Entropy of ternary arrays with restricted plaquette sums

Each site of the infinite square lattice holds 0, 1 or 2, and every 2×2 block must sum to 2, 3 or 6. All such arrays have weight 1. Bound κ = lim Z^(1/N), where Z sums these weights on a rectangle of N sites with free boundaries. The entropy per site is ln κ.

Bounds are rounded outwards (lower ones down, upper ones up), and the gaps between them come from the printed numbers.

Let λₙ and μₙ be the growth factors of Z per row on an open strip and on a cylinder, with rows of n sites. Building Z column by column instead uses a matrix S that is symmetric, because the weights are mirror symmetric. Rayleigh's principle for S, with half of a strip as trial vector, gives κ^(n−m) ≥ λₙ/λₘ for odd m < n, and tr Sⁿ gives κⁿ ≤ μₙ for even n (Calkin–Wilf).

Each growth factor is the top eigenvalue of a transfer matrix T. Rows equivalent under spatial symmetry form one class, as do those joined by a slash, which continue alike. Entry (i, j) sums the weights of all rows of class j that can follow one of class i. Rows that are forbidden, or that nothing can follow, are left out.

Strip of 1, on 0, 1, 2: T = [1 1 1; 1 1 1; 1 1 1], so λ₁ = 3.
Strip of 2, on 00, 01, 02/11, 12, 22: T = [0 0 3 2 0; 0 2 3 0 0; 1 2 0 0 1; 1 0 0 2 0; 0 0 3 0 0] maps (9, 13, 10, 4, 7) to (38, 56, 42, 17, 30), so 42/10 ≤ λ₂ ≤ 56/13. Numerically, λ₂ ≈ 4.2556. Closing it changes nothing, so μ₂ = λ₂.
Strip of 3, on 000, 001, 002, 010/101, 011/102, 012, 020/111/202, 021/112, 022, 121/212, 122, 222: T = [0 0 0 0 0 0 3 4 0 2 0 0; 0 0 0 0 2 1 3 2 0 0 0 0; 0 0 1 0 2 1 0 0 1 0 1 0; 0 0 0 2 4 0 3 0 0 0 0 0; 0 1 1 2 2 0 0 0 1 0 0 0; 0 1 1 0 0 1 0 2 0 0 0 0; 1 2 0 2 0 0 0 0 0 0 0 1; 1 1 0 0 0 1 0 0 0 0 1 0; 0 0 1 0 2 0 0 0 1 0 0 0; 1 0 0 0 0 0 0 0 0 2 0 0; 0 0 1 0 0 0 0 2 0 0 0 0; 0 0 0 0 0 0 3 0 0 0 0 0] maps (14, 20, 13, 34, 24, 8, 20, 7, 11, 3, 4, 9) to (94, 130, 84, 224, 160, 55, 131, 46, 72, 20, 27, 60), so 84/13 ≤ λ₃ ≤ 55/8. Numerically, λ₃ ≈ 6.5994.
Cylinder of 3, on 000, 001, 002/022, 011, 012, 111, 112, 122, 222: T = [0 0 0 0 0 1 3 0 0; 0 0 0 1 2 1 0 0 0; 0 0 0 1 0 0 0 0 0; 0 1 2 2 0 0 0 0 0; 0 1 0 0 1 0 0 0 0; 1 3 0 0 0 0 0 0 1; 1 0 0 0 0 0 0 1 0; 0 0 0 0 0 0 1 0 0; 0 0 0 0 0 1 0 0 0] maps (91, 187, 75, 251, 80, 214, 30, 9, 64) to (304, 625, 251, 839, 267, 716, 100, 30, 214), so 100/30 ≤ μ₃ ≤ 251/75. Numerically, μ₃ ≈ 3.3426.
Cylinder of 4, on 0000, 0001, 0002, 0011, 0012, 0022, 0101, 0102/0111, 0112, 0121, 0122, 0202/1111, 0212/1112, 0222, 1122, 1212, 1222, 2222: T = [0 0 0 0 0 0 0 0 0 0 0 3 8 0 0 2 0 0; 0 0 0 0 0 0 0 2 4 1 0 3 2 0 0 0 0 0; 0 0 1 0 2 0 0 2 0 1 0 0 0 1 0 0 1 0; 0 0 0 1 2 0 0 4 2 0 0 0 0 0 0 0 0 0; 0 0 1 1 1 0 0 0 0 0 1 0 0 0 1 0 0 0; 0 0 0 0 0 2 0 0 0 0 2 0 0 0 0 0 0 0; 0 0 0 0 0 0 2 8 0 0 0 3 0 0 0 0 0 0; 0 1 1 2 0 0 2 2 0 0 0 0 0 1 0 0 0 0; 0 2 0 1 0 0 0 0 0 0 2 0 0 0 0 0 0 0; 0 1 1 0 0 0 0 0 0 1 0 0 2 0 0 0 0 0; 0 0 0 0 1 1 0 0 2 0 0 0 0 0 0 0 0 0; 1 4 0 0 0 0 2 0 0 0 0 0 0 0 0 0 0 1; 1 1 0 0 0 0 0 0 0 1 0 0 0 0 0 0 1 0; 0 0 1 0 0 0 0 2 0 0 0 0 0 1 0 0 0 0; 0 0 0 0 2 0 0 0 0 0 0 0 0 0 1 0 0 0; 1 0 0 0 0 0 0 0 0 0 0 0 0 0 0 2 0 0; 0 0 1 0 0 0 0 0 0 0 0 0 2 0 0 0 0 0; 0 0 0 0 0 0 0 0 0 0 0 3 0 0 0 0 0 0], so μ₄ ≈ 8.2767.

Each eigenvalue lies between a Rayleigh quotient and the largest ratio (Tv)ᵢ/vᵢ of a positive vector (Collatz–Wielandt), and what follows uses those enclosures unrounded, or the exact values. The table takes the best m, and gives the least gap so far in ln κ over the entropy, Δ ≈ 0.467 per site.
n | m | κ ≥ | κ ≤ | gap/Δ | time
2 | 1 | 1.4185 | 2.0630 | 80% | <0.01 s
3 | 1 | 1.4831 | – | 71% | <0.01 s
4 | 3 | 1.5526 | 1.6962 | 19% | <0.01 s
5 | 3 | 1.5718 | – | 16% | <0.01 s
6 | 5 | 1.5786 | 1.6293 | 6.8% | 0.01 s
7 | 5 | 1.5879 | – | 5.5% | <0.01 s
8 | 5 | 1.5876 | 1.6088 | 2.8% | 0.07 s
9 | 7 | 1.5923 | – | 2.2% | 0.07 s
10 | 7 | 1.5916 | 1.6011 | 1.2% | 0.8 s
11 | 9 | 1.5937 | – | 0.99% | 0.9 s
12 | 9 | 1.5932 | 1.5978 | 0.55% | 13 s

Parity matters here: μ₃^(1/3) = 1.495 is below κ.

Altogether 1.5937 ≤ κ ≤ 1.5978, so 0.4660 ≤ ln κ ≤ 0.4687. With activities exp(∓0.2) for state 2, μ₁₂ gives κ ≤ 1.5753 and κ ≤ 1.6266. By convexity, with κ ≥ 1.5937, its share ρ of the sites obeys 0.058 ≤ ρ ≤ 0.103.